What does it cost to align the spins of Rb³⁺?

The rubidium ion Rb³⁺ has 34 electrons and a fixed nucleus, with H = Σᵢ(−½∇ᵢ² − 37/rᵢ) + W (continuum, nonrelativistic, atomic units), where W sums 1/rᵢⱼ over 561 pairs. Bound the lowest energy E(S) at total spin S = 0, 3, 5, 8, 10, 12, 13, 16 and 17, and compare it with the ground state's, E₀.

Bounds, including those on the percentage cost of full polarization, are rounded outwards (lower ones down, upper ones up). Gaps and percentages come from the printed numbers.

The Hartree–Fock determinant [Ar] 3d¹⁰ 4s² 4p⁴ ³P gives E₀ ≤ −2935.8. A multiplet of spin S or more has a component with 17 + S electrons up and 17 − S down, which fill levels separately. Without W, shell n holds n² of each at −684.5/n²:

S | up, by shell | down, by shell | Σ 1/(2n²) | E(S) ≥
0 | 1 + 4 + 9 + 3 | 1 + 4 + 9 + 3 | 51/16 | −4363.7
3 | 1 + 4 + 9 + 6 | 1 + 4 + 9 | 51/16 | −4363.7
5 | 1 + 4 + 9 + 8 | 1 + 4 + 7 | 113/36 | −4297.2
8 | 1 + 4 + 9 + 11 | 1 + 4 + 4 | 883/288 | −4197.4
10 | 1 + 4 + 9 + 13 | 1 + 4 + 2 | 869/288 | −4130.8
12 | 1 + 4 + 9 + 15 | 1 + 4 | 95/32 | −4064.3
13 | 1 + 4 + 9 + 16 | 1 + 3 | 23/8 | −3935.9
16 | 1 + 4 + 9 + 16 + 3 | 1 | 64/25 | −3504.7
17 | 1 + 4 + 9 + 16 + 4 | 0 | 52/25 | −2847.6

This already excludes S = 17 for the ground state. Smearing the 34 electrons to Gaussians of width s lowers their repulsion, and their difference from a screening charge (charges q shaped like exp(−r²/a²)) has a positive Coulomb energy. Dropping that square gives Onsager's inequality W ≥ Σᵢu(rᵢ) − D, with u(r) = maxₛ[Σq erf(r/√(a² + s²))/r − 1/(√(2π)s)] and D = ΣΣqq′/√(π(a² + a′²)). That leaves independent electrons, whose lowest levels we add up. In −½∇² − 37/r + u with no condition on the spin, (q, a) = (1.9, 0.042), (6.7, 0.13), (16.7, 0.4), (8.6, 1.1) gives D ≤ 1185.27 and, per electron, the lower bounds 1s² −553.20, 2s² −75.54, 2p⁶ −69.42, 3s² −12.98, 3p⁶ −10.65, 3d¹⁰ −6.29, 4s² −2.73, 4p⁴ −2.10, so E₀ ≥ −1840.62 − 1185.27 ≥ −3025.9.

Refitting the screening for each S, and taking a determinant of that spin, brackets each excitation energy:

S | determinant | E(S) ≤ | E(S) ≥ | E(S) − E₀
0 | [Ar] 3d¹⁰ 4s² 4p⁴ | −2935.7 | −3025.9 | 0 to 90.2
3 | [Ar] 3d¹⁰ 4s 4p³ 4d² | −2933.9 | −3023.4 | 0 to 92.0
5 | [Ar] 3d⁸ 4s 4p³ 4d⁴ | −2924.2 | −3011.3 | 0 to 101.7
8 | [Ar] 3d⁵ 4s 4p³ 4d⁵ 5s 5p | −2904.5 | −2987.3 | 0 to 121.4
10 | [Ne] 3s² 3p⁴ 3d⁵ 4s 4p³ 4d⁵ 5s 5p³ | −2879.3 | −2958.5 | 0 to 146.6
12 | [Ne] 3s 3p³ 3d⁵ 4s 4p³ 4d⁵ 4f³ 5s 5p² | −2849.7 | −2925.1 | 10.7 to 176.2
13 | 1s² 2s² 2p⁵ 3s 3p³ 3d⁵ 4s 4p³ 4d⁵ 4f⁴ 5s 5p² | −2774.2 | −2845.0 | 90.8 to 251.7
16 | 1s² 2s 2p³ 3s 3p³ 3d⁵ 4s 4p³ 4d⁵ 4f⁷ 5s 5p² | −2525.6 | −2581.2 | 354.6 to 500.3
17 | 1s 2s 2p³ 3s 3p³ 3d⁵ 4s 4p³ 4d⁵ 4f⁷ 5s 5p³ | −1948.0 | −1990.3 | 945.5 to 1077.9

Here are the certificates for four of these rows. For S = 10, (q, a) = (2, 0.043), (7.3, 0.14), (11.5, 0.4), (12.5, 1.3) and D ≤ 989.03 (the unrounded sum of self-energies near 37.1, 152, 132, 47.9 and cross terms near 112, 64.5, 21.7, 224, 78.7, 119). For S = 12, (q, a) = (2.2, 0.047), (6.9, 0.14), (9.7, 0.38), (14.7, 1.2) and D ≤ 965.68 (the unrounded sum of self-energies near 41.1, 136, 98.8, 71.8 and cross terms near 116, 62.9, 30.4, 186, 94.7, 128). For S = 16, (q, a) = (2.3, 0.048), (5.4, 0.17), (11, 0.48), (14.9, 1.2) and D ≤ 807.12 (the unrounded sum of self-energies near 44.0, 68.4, 101, 73.8 and cross terms near 79.3, 59.2, 32.2, 132, 74.9, 143). For S = 17, (q, a) = (2.4, 0.075), (7.6, 0.24), (15, 0.69), (8.9, 1.6) and D ≤ 741.63 (the unrounded sum of self-energies near 30.6, 96.0, 130, 19.8 and cross terms near 81.9, 58.5, 15.0, 176, 47.2, 86.5). Lower bounds on the filled levels:

subshell | S = 10 | S = 12 | S = 16 | S = 17
1s | 1↑ 1↓ −563.21 | 1↑ 1↓ −565.07 | 1↑ 1↓ −584.32 | 1↑ −599.36
2s | 1↑ 1↓ −84.25 | 1↑ 1↓ −85.74 | 1↑ −96.83 | 1↑ −101.64
2p | 3↑ 3↓ −78.37 | 3↑ 3↓ −79.86 | 3↑ −92.49 | 3↑ −98.37
3s | 1↑ 1↓ −18.90 | 1↑ −19.64 | 1↑ −23.21 | 1↑ −24.64
3p | 3↑ 1↓ −16.66 | 3↑ −17.42 | 3↑ −21.33 | 3↑ −22.94
3d | 5↑ −12.56 | 5↑ −13.44 | 5↑ −17.94 | 5↑ −19.56
4s | 1↑ −4.92 | 1↑ −4.94 | 1↑ −5.69 | 1↑ −6.10
4p | 3↑ −4.13 | 3↑ −4.14 | 3↑ −4.91 | 3↑ −5.34
4d | 5↑ −2.79 | 5↑ −2.79 | 5↑ −3.51 | 5↑ −3.89
4f | empty | 5↑ −1.32 | 7↑ −1.67 | 7↑ −1.93
5s | 1↑ −1.63 | 1↑ −1.56 | 1↑ −1.67 | 1↑ −1.75
5p | 3↑ −1.39 | empty | 2↑ −1.42 | 3↑ −1.49

So E(10) ≥ −1969.44 − 989.03 ≥ −2958.5, E(12) ≥ −1959.35 − 965.68 ≥ −2925.1, E(16) ≥ −1774.01 − 807.12 ≥ −2581.2 and E(17) ≥ −1248.67 − 741.63 ≥ −1990.3. As −2925.1 > −2935.8, every ground state of Rb³⁺ has S ≤ 11. S = 10 is not excluded: its determinant is 56.5 above the best one, but its gap is 79.2. Between neighbouring rows the bounds prove E(12) < E(13), E(13) < E(16) and E(16) < E(17).

Each gap, split by evaluating the steps in the determinant, against its exchange energy X (uncertified):

S | gap | smearing loss | dropped square | the rest | X | gap/X
0 | 90.2 | 39.1 | 50.3 | 0.8 | 96.9 | 0.93
3 | 89.5 | 39.1 | 49.2 | 1.2 | 97.1 | 0.92
5 | 87.1 | 37.9 | 48.2 | 1.0 | 95.7 | 0.91
8 | 82.8 | 35.9 | 45.8 | 1.1 | 93.5 | 0.89
10 | 79.2 | 34.4 | 43.8 | 1.0 | 92.1 | 0.86
12 | 75.4 | 32.5 | 41.8 | 1.1 | 92.4 | 0.82
13 | 70.8 | 30.2 | 39.9 | 0.7 | 89.5 | 0.79
16 | 55.6 | 23.1 | 31.8 | 0.7 | 85.1 | 0.65
17 | 42.3 | 15.4 | 26.3 | 0.6 | 76.8 | 0.55

From S = 0 to 17 the antiparallel pairs, which no Fermi hole keeps apart, go from 289 to 0, and the smearing loss from 40% to 20% of X. Full polarization costs between 32.2% and 35.7% of the total binding energy.